Rydberg blockade on a king's graph with vacancies (23 atoms), at detuning Δ = −1

23 atoms sit on a square grid of spacing 1 (dots are empty):
  1  .  .  .  .  2
  3  4  5  6  7  8
  9 10 11  . 12 13
 14 15 16 17 18  .
 19 20 21 22  . 23
A radius of 1.6 blockades 55 pairs. No such pair may be doubly excited. In units of half the Rabi frequency, H = −Σ σˣᵢ − Δk on the allowed configurations, where k counts excited atoms and Δ = −1. Bound the lowest energy E₀.

Bounds, including those on Hψ/ψ, ⟨k⟩ and the cliques' levels, are rounded outwards (lower ones down, upper ones up). Widths come from the printed bounds.

Keeping the blockade only inside the cliques {1}, {2}, {3,4,9,10}, {5,6,11}, {7,8,12,13}, {14,15,19,20}, {16,17,21,22}, {18,23} enlarges the space, which can only lower the energy. Each clique is then a superatom whose drive grows as √size, with lowest level −(−1 + √(1 + 4×4))/2 > −1.562, −(−1 + √(1 + 4×3))/2 > −1.303, −(−1 + √(1 + 4×2))/2 = −1 and −(−1 + √(1 + 4×1))/2 > −0.619, so E₀ ≥ −4×1.562 − 1.303 − 1 − 2×0.619 = −9.789.

Off-diagonal elements are ≤ 0, so E₀ ≥ min Hψ/ψ for any ψ > 0 (Barta). The N(k) configurations with k excitations leave at most F(k) atoms free to be excited. Take ψ = 0.45ᵏ. Then Hψ/ψ (last column) is lowest for an excited set that leaves the most free:
k | N | such a set | its free atoms | F | −k/0.45 + k − 0.45F ≥
0 | 1 | {} | {1…23} | 23 | −10.35
1 | 23 | {23} | {1…17,19,20,21,22} | 21 | −10.68
2 | 198 | {1,23} | {2,5…17,19,20,21,22} | 18 | −10.55
3 | 820 | {2,13,23} | {1,3,4,5,6,9,10,11,14,15,16,17,19,20,21,22} | 16 | −10.87
4 | 1760 | {1,2,13,23} | {5,6,9,10,11,14,15,16,17,19,20,21,22} | 13 | −10.74
5 | 1977 | {1,2,6,13,23} | {9,10,14,15,16,17,19,20,21,22} | 10 | −10.62
6 | 1121 | {1,2,9,13,19,23} | {5,6,11,16,17,21,22} | 7 | −10.49
7 | 289 | {1,2,5,9,13,19,23} | {16,17,21,22} | 4 | −10.36
8 | 27 | {1,2,5,9,12,16,19,23} | {} | 0 | −9.78
So this ψ gives E₀ ≥ −10.87. From above, ψ = 0.4ᵏ weights the rows by N×0.16ᵏ, mostly k = 0 (6.9%), k = 1 (25.4%), k = 2 (35.0%), k = 3 (23.2%), k = 4 (8.0%) and k = 5 (1.4%). The unrounded weights give ⟨k⟩ ≥ 2.047, so E₀ ≤ −(−1 + 2/0.4)⟨k⟩ ≤ −8.18.

Now let ψ be any function of k. Barta gives E₀ ≥ −10.69 if every ratio r(k) = ψ(k+1)/ψ(k) has F(k)r(k) ≤ 10.69 + k − k/r(k−1). Rounding each down:
  r(0) = 10.69/23 → 0.4647
  r(1) = (10.69 + 1 − 1/0.4647)/21 → 0.4541
  r(2) = (10.69 + 2 − 2/0.4541)/18 → 0.4603
  r(3) = (10.69 + 3 − 3/0.4603)/16 → 0.4482
  r(4) = (10.69 + 4 − 4/0.4482)/13 → 0.4434
  r(5) = (10.69 + 5 − 5/0.4434)/10 → 0.4413
  r(6) = (10.69 + 6 − 6/0.4413)/7 → 0.4419
  r(7) = (10.69 + 7 − 7/0.4419)/4 → 0.4623
and finally 10.69 + 8 − 8/0.4623 ≈ 1.4 ≥ 0. This is a tridiagonal eigenproblem with squared off-diagonals (k+1)F(k) = 23, 42, 54, 64, 65, 60, 49, 32. Rayleigh's upper bound replaces F(k) by its mean (k+1)N(k+1)/N(k), giving 23, 2²×198/23 ≈ 34.4, 3²×820/198 ≈ 37.3, 4²×1760/820 ≈ 34.3, 5²×1977/1760 ≈ 28.1, 6²×1121/1977 ≈ 20.4, 7²×289/1121 ≈ 12.6, 8²×27/289 ≈ 5.98.

Barta's and Rayleigh's bounds, each optimized separately, with parameters counted after symmetry and widths relative to the 8.3849 that driving provably gains:
  ψ(k), from the two tridiagonal eigenvalues (8 parameters): [−10.6881, −8.2096], 30%
  a factor per excited atom (23 parameters, 0.2 s): [−9.5523, −8.3698], 14%
  × a function of k (30 parameters, 0.4 s): [−9.0740, −8.3727], 8.4%
  × a factor per free atom (49 parameters, 1 s): [−8.4772, −8.3844], 1.1%
  × pair factors at distance 2 in the blockade graph (111 parameters, 23 s): [−8.4290, −8.3846], 0.53%
  eigenvector (all 6216 configurations): [−8.3850, −8.3849]

Eigenvectors also give E₀ ≥ −7.884 at Δ = −1.25 and −8.9396 at −0.75. By concavity in Δ, the ground state's ⟨k⟩ lies between 4(8.3849 − 7.884) = 2.0036 and 4(8.9396 − 8.3849) = 2.2188.